Density-matrix bounds for H₂CNNC as the C1–N1 bond stretches, (6e, 6o)

The model geometry is planar Cs, with these bond lengths in Å: C1–N1 1.24; N1–N2 1.32; C2–N2 1.18; C1–H1 1.09; C1–H2 1.09. Angles: N1–N2–C2 180°, N2–N1–C1 122°, H1–C1–N1 123°, H2–C1–N1 118°. Dihedral: N2–N1–C1–H1 0°. From there C1–N1 is set to r = 1.1, 1.24, 1.5, 1.8, 2.1, 2.5 and 3.1 Å, the pieces moving rigidly. At each point H is the Coulomb Hamiltonian of 6 electrons in the 6 natural orbitals of a ¹A′ CASSCF/cc-pVDZ solution, with 11 inner orbitals (10 a′, 1 a″) kept full. This finite model is defined by its integrals in double precision, and its lower bounds say nothing about the continuum.

Orbitals at 1.24 Å (Cs labels; main atomic weights):
1 (a′): σ(C1–N1); N1 2p 41%, C1 2s 23%, C1 2p 17%
2 (a′): σ(C1–H2); C1 2p 50%, H2 1s 32%
3 (a″): π(C1–N1); N1 2p 54%, C1 2p 43%
4 (a″): π*(C1–N1); C1 2p 55%, N1 2p 41%
5 (a′): σ*(C1–N1, C1–H2); C1 2s 36%, H2 1s 35%
6 (a′): σ*(C1–N1, C1–H2); C1 2p 45%, H2 1s 19%, N1 2p 15%

E(r) is H's lowest singlet eigenvalue, in millihartree (mEh) from −185.703 hartree. The correlation energy will mean its depth below the restricted Hartree–Fock solution of H that is reached from Φ, the closed-shell determinant of these orbitals with most weight in that state. How do the lower bounds hold up along this path, and do MP2 or coupled cluster fall below them?

Energy bounds are rounded outwards (lower ones down, upper ones up), and MP2, CCSD and CCSD(T) energies towards E. The bounds' gaps, and the percentages that follow, come from the printed numbers.

⟨H⟩ is linear in the one- and two-electron density matrices (the moments), so its minimum under conditions that every state obeys is a lower bound, here certified in interval arithmetic. The minimizing moments are called the optimum. With annihilators a, occupations n = a†a and their total N, ⟨B†B⟩ ≥ 0 for any linear combination B of monomials aa (D), a†a† (Q) or a†a (G). For aaa (T1) or a†aa (T2), the three-electron terms cancel in ⟨B†B + BB†⟩ ≥ 0. The moments are spin-invariant, and obey the sum rules ⟨X(N − 6)⟩ = ⟨XS_z⟩ = 0 for X = 1 or a†a.

Full CI gives the trial state Ψ (¹A′), which is numerically exact, so the gaps below are the lower bounds' own slack.
r | natural occupations | weight of Φ | correlation energy | E ≤
1.1 Å | 1.99 1.98 1.96 0.04 0.02 0.01 | 0.96 | 67.6 | −18.038
1.24 Å | 1.98 1.98 1.93 0.07 0.02 0.02 | 0.95 | 81.2 | −81.048
1.5 Å | 1.98 1.96 1.86 0.14 0.04 0.02 | 0.90 | 113 | −49.581
1.8 Å | 1.98 1.91 1.71 0.29 0.09 0.02 | 0.81 | 158 | 31.143
2.1 Å | 1.98 1.77 1.48 0.52 0.23 0.02 | 0.65 | 179 | 86.223
2.5 Å | 1.98 1.45 1.18 0.82 0.55 0.02 | 0.40 | 161 | 111.986
3.1 Å | 1.98 1.17 1.04 0.96 0.83 0.02 | 0.25 | 159 | 116.706

Lower bounds, with each gap as a share of the correlation energy:
r | DQ | DQG | DQG+T1 | DQG+T1+T2
1.1 Å | −175.9 (234%) | −22.19 (6.1%) | −18.692 (0.97%) | −18.110 (0.11%)
1.24 Å | −279.7 (245%) | −86.07 (6.2%) | −82.047 (1.2%) | −81.187 (0.17%)
1.5 Å | −342 (259%) | −57.08 (6.6%) | −51.66 (1.8%) | −50.018 (0.39%)
1.8 Å | −402 (274%) | 19.65 (7.3%) | 27.49 (2.3%) | 29.979 (0.74%)
2.1 Å | −484 (319%) | 74.74 (6.4%) | 82.25 (2.2%) | 84.614 (0.90%)
2.5 Å | −574 (426%) | 104.21 (4.8%) | 110.137 (1.1%) | 111.340 (0.40%)
3.1 Å | −663 (490%) | 113.38 (2.1%) | 116.235 (0.30%) | 116.648 (0.036%)
mean seconds | 0.06 | 0.1 | 0.2 | 0.9

Next is the DQG optimum, uncertified. An eigenvalue is the least value of a condition's mean square over B with coefficients of norm 1 (– if above −10⁻⁵).
r | DQG gap | largest difference from Ψ's occupations | T1 eigenvalue | T2 eigenvalue | gap closed by T1
1.1 Å | 4.152 | 0.0041 | −0.0027 | −0.0042 | 84%
1.24 Å | 5.022 | 0.0066 | −0.0035 | −0.0052 | 80%
1.5 Å | 7.499 | 0.013 | −0.0059 | −0.0089 | 72%
1.8 Å | 11.493 | 0.012 | −0.013 | −0.022 | 68%
2.1 Å | 11.483 | 0.050 | −0.022 | −0.034 | 65%
2.5 Å | 7.776 | 0.043 | −0.045 | −0.075 | 76%
3.1 Å | 3.326 | 0.049 | −0.057 | −0.097 | 86%

At 1.24 Å, Ψ has the leading weights |222000⟩ 0.950, |220200⟩ 0.027, |121110⟩ 0.0041 (digits are occupations of that point's natural orbitals, in order). The DQG optimum violates T1, for example on orbitals 1 [σ(C1–N1)], 2 [σ(C1–H2)] and 5, 6 [σ*(C1–N1, C1–H2)]. Take B₁ = a₆↑a₁↓a₁↑ and B₂ = a₅↑a₂↑a₁↓ (braces are anticommutators).
rounded mean of | Ψ | DQG
{B₁†, B₁} = n₁↑n₁↓n₆↑ + (1−n₁↑)(1−n₁↓)(1−n₆↑) = 1 − n₁↑ − n₁↓ − n₆↑ + n₁↑n₁↓ + n₁↑n₆↑ + n₁↓n₆↑ | 0.0061 | 0.0070
{B₂†, B₂} = n₁↓n₂↑n₅↑ + (1−n₁↓)(1−n₂↑)(1−n₅↑) | 0.0042 | 0.0025
{B₁†, B₂} = −[n₁↓ + (1−n₁↓)]a†₁↑a†₆↑a₅↑a₂↑ = −a†₁↑a†₆↑a₅↑a₂↑ | −0.0047 | −0.0050
In the last column the cross term's size exceeds the Cauchy–Schwarz limit √(0.0070×0.0025) = 0.0042. For B = B₁ + 2B₂, ⟨B†B + BB†⟩ = 0.0070 + 4×0.0025 − 4×0.0050 = −0.0030, against 0.0041 in Ψ. Alone, this 2×2 block gives E ≥ −85.93, closing 2.8% of the gap.

That optimum also violates T2, for example on orbitals 1 [σ(C1–N1)], 2 [σ(C1–H2)], 4 [π*(C1–N1)] and 5, 6 [σ*(C1–N1, C1–H2)]. Take B₁ = a†₄↓a₆↑a₁↑ and B₂ = a†₄↓a₅↑a₂↑.
rounded mean of | Ψ | DQG
{B₁†, B₁} = n₁↑(1−n₄↓)n₆↑ + (1−n₁↑)n₄↓(1−n₆↑) = n₄↓ − n₁↑n₄↓ + n₁↑n₆↑ − n₄↓n₆↑ | 0.0056 | 0.0069
{B₂†, B₂} = n₂↑(1−n₄↓)n₅↑ + (1−n₂↑)n₄↓(1−n₅↑) | 0.0046 | 0.0023
{B₁†, B₂} = [(1−n₄↓) + n₄↓]a†₁↑a†₆↑a₅↑a₂↑ = a†₁↑a†₆↑a₅↑a₂↑ | 0.0047 | 0.0050
In the last column the cross term's size exceeds the Cauchy–Schwarz limit √(0.0069×0.0023) = 0.0040. For B = B₁ − 2B₂, ⟨B†B + BB†⟩ = 0.0069 + 4×0.0023 − 4×0.0050 = −0.0039, against 0.0052 in Ψ. Alone, this 2×2 block gives E ≥ −85.95, closing 2.4% of the gap.

At 1.8 Å, where the DQG gap is largest in mEh, Ψ has the leading weights |222000⟩ 0.810, |220200⟩ 0.116, |211110⟩ 0.031. The DQG optimum violates T2, for example on orbitals 2 [σ(C1–N1)], 3 [π(C1–N1)], 4 [π*(C1–N1)] and 5 [σ*(C1–N1)]. Take B₁ = a†₂↓a₃↓a₃↑ and B₂ = a†₅↓a₄↑a₃↓.
rounded mean of | Ψ | DQG
{B₁†, B₁} = (1−n₂↓)n₃↑n₃↓ + n₂↓(1−n₃↑)(1−n₃↓) = n₂↓ − n₂↓n₃↑ − n₂↓n₃↓ + n₃↑n₃↓ | 0.140 | 0.153
{B₂†, B₂} = n₃↓n₄↑(1−n₅↓) + (1−n₃↓)(1−n₄↑)n₅↓ | 0.004 | −0.001
{B₁†, B₂} = −[n₃↓ + (1−n₃↓)]a†₃↑a†₅↓a₄↑a₂↓ = −a†₃↑a†₅↓a₄↑a₂↓ | −0.015 | −0.025
The last column's −0.001 for B₂ is already impossible, and the cross term makes it worse. For B = B₁ + 4B₂, ⟨B†B + BB†⟩ = 0.153 − 16×0.001 − 8×0.025 = −0.063, against 0.084 in Ψ. Alone, this 2×2 block gives E ≥ 20.13, closing 4.2% of the gap.

That optimum also violates T1, for example on orbitals 2 [σ(C1–N1)], 3 [π(C1–N1)], 4 [π*(C1–N1)] and 5 [σ*(C1–N1)]. Take B₁ = a₅↑a₃↓a₃↑ and B₂ = a₄↓a₃↑a₂↑.
rounded mean of | Ψ | DQG
{B₁†, B₁} = n₃↑n₃↓n₅↑ + (1−n₃↑)(1−n₃↓)(1−n₅↑) = 1 − n₃↑ − n₃↓ − n₅↑ + n₃↑n₃↓ + n₃↑n₅↑ + n₃↓n₅↑ | 0.139 | 0.150
{B₂†, B₂} = n₂↑n₃↑n₄↓ + (1−n₂↑)(1−n₃↑)(1−n₄↓) | 0.003 | −0.001
{B₁†, B₂} = −[n₃↑ + (1−n₃↑)]a†₃↓a†₅↑a₄↓a₂↑ = −a†₃↓a†₅↑a₄↓a₂↑ | −0.015 | −0.025
The last column's −0.001 for B₂ is already impossible, and the cross term makes it worse. For B = B₁ + 4B₂, ⟨B†B + BB†⟩ = 0.150 − 16×0.001 − 8×0.025 = −0.066, against 0.067 in Ψ. Alone, this 2×2 block gives E ≥ 20.01, closing 3.1% of the gap.

At 3.1 Å, Ψ has the leading weights |222000⟩ 0.245, |211110⟩ 0.232, |220200⟩ 0.215. The DQG optimum violates T1, for example on orbitals 2 [σ(C1–N1)], 3 [π(C1–N1)], 4 [π*(C1–N1)] and 5 [σ*(C1–N1)]. Take B₁ = a₄↑a₂↓a₂↑ and B₂ = a₅↑a₃↓a₂↑.
rounded mean of | Ψ | DQG
{B₁†, B₁} = n₂↑n₂↓n₄↑ + (1−n₂↑)(1−n₂↓)(1−n₄↑) = 1 − n₂↑ − n₂↓ − n₄↑ + n₂↑n₂↓ + n₂↑n₄↑ + n₂↓n₄↑ | 0.374 | 0.477
{B₂†, B₂} = n₂↑n₃↓n₅↑ + (1−n₂↑)(1−n₃↓)(1−n₅↑) | 0.157 | 0.024
{B₁†, B₂} = [n₂↑ + (1−n₂↑)]a†₂↓a†₄↑a₅↑a₃↓ = a†₂↓a†₄↑a₅↑a₃↓ | −0.241 | −0.176
In the last column the cross term's size exceeds the Cauchy–Schwarz limit √(0.477×0.024) = 0.107. For B = B₁ + 2B₂, ⟨B†B + BB†⟩ = 0.477 + 4×0.024 − 4×0.176 = −0.131, against 0.038 in Ψ. Alone, this 2×2 block gives E ≥ 113.55, closing 5.1% of the gap.

MP2, CCSD (iterated from the CISD amplitudes) and CCSD(T) are floating-point values for the same H, on the restricted Hartree–Fock solution that Φ relaxes to. A value below a lower bound is marked with the first rung that shows it. A – means that the method was not run, the reference being too poor, or did not converge. Unmarked values lie above E.
r | HOMO–LUMO gap (hartree) | MP2 | CCSD | CCSD(T)
1.1 Å | 0.92 | −2.4 | −17.879 | −17.945
1.24 Å | 0.76 | −62.7 | −80.72 | −80.84
1.5 Å | 0.54 | −26.3 | −48.37 | −48.73
1.8 Å | 0.40 | 60.2 | 35.4 | 33.00
2.1 Å | 0.38 | 221.4 | 103.5 | 35.1 < DQG
2.5 Å | 0.45 | 254.6 | – | –
3.1 Å | 0.43 | 260.6 | – | –
CCSD(T) is below this H's exact energy at 2.1 Å, by at least 84.614 − 35.1 = 49.514 mEh (28% of the correlation energy).

One point's lower bound and another's upper bound enclose E(3.1 Å) − E(1.24 Å), which the trial energies put at 197.754.
conditions | at least | at most | width over that
DQG | 113.38 − (−81.048) = 194.428 | 116.706 − (−86.07) = 202.776 | 4.2%
DQG+T1 | 116.235 − (−81.048) = 197.283 | 116.706 − (−82.047) = 198.753 | 0.74%
DQG+T1+T2 | 116.648 − (−81.048) = 197.696 | 116.706 − (−81.187) = 197.893 | 0.10%
DQG proves that 1.24 Å is the lowest of these points in this orbital space, whereas DQ cannot rule out 1.1 Å, 1.5 Å, 1.8 Å, 2.1 Å, 2.5 Å or 3.1 Å.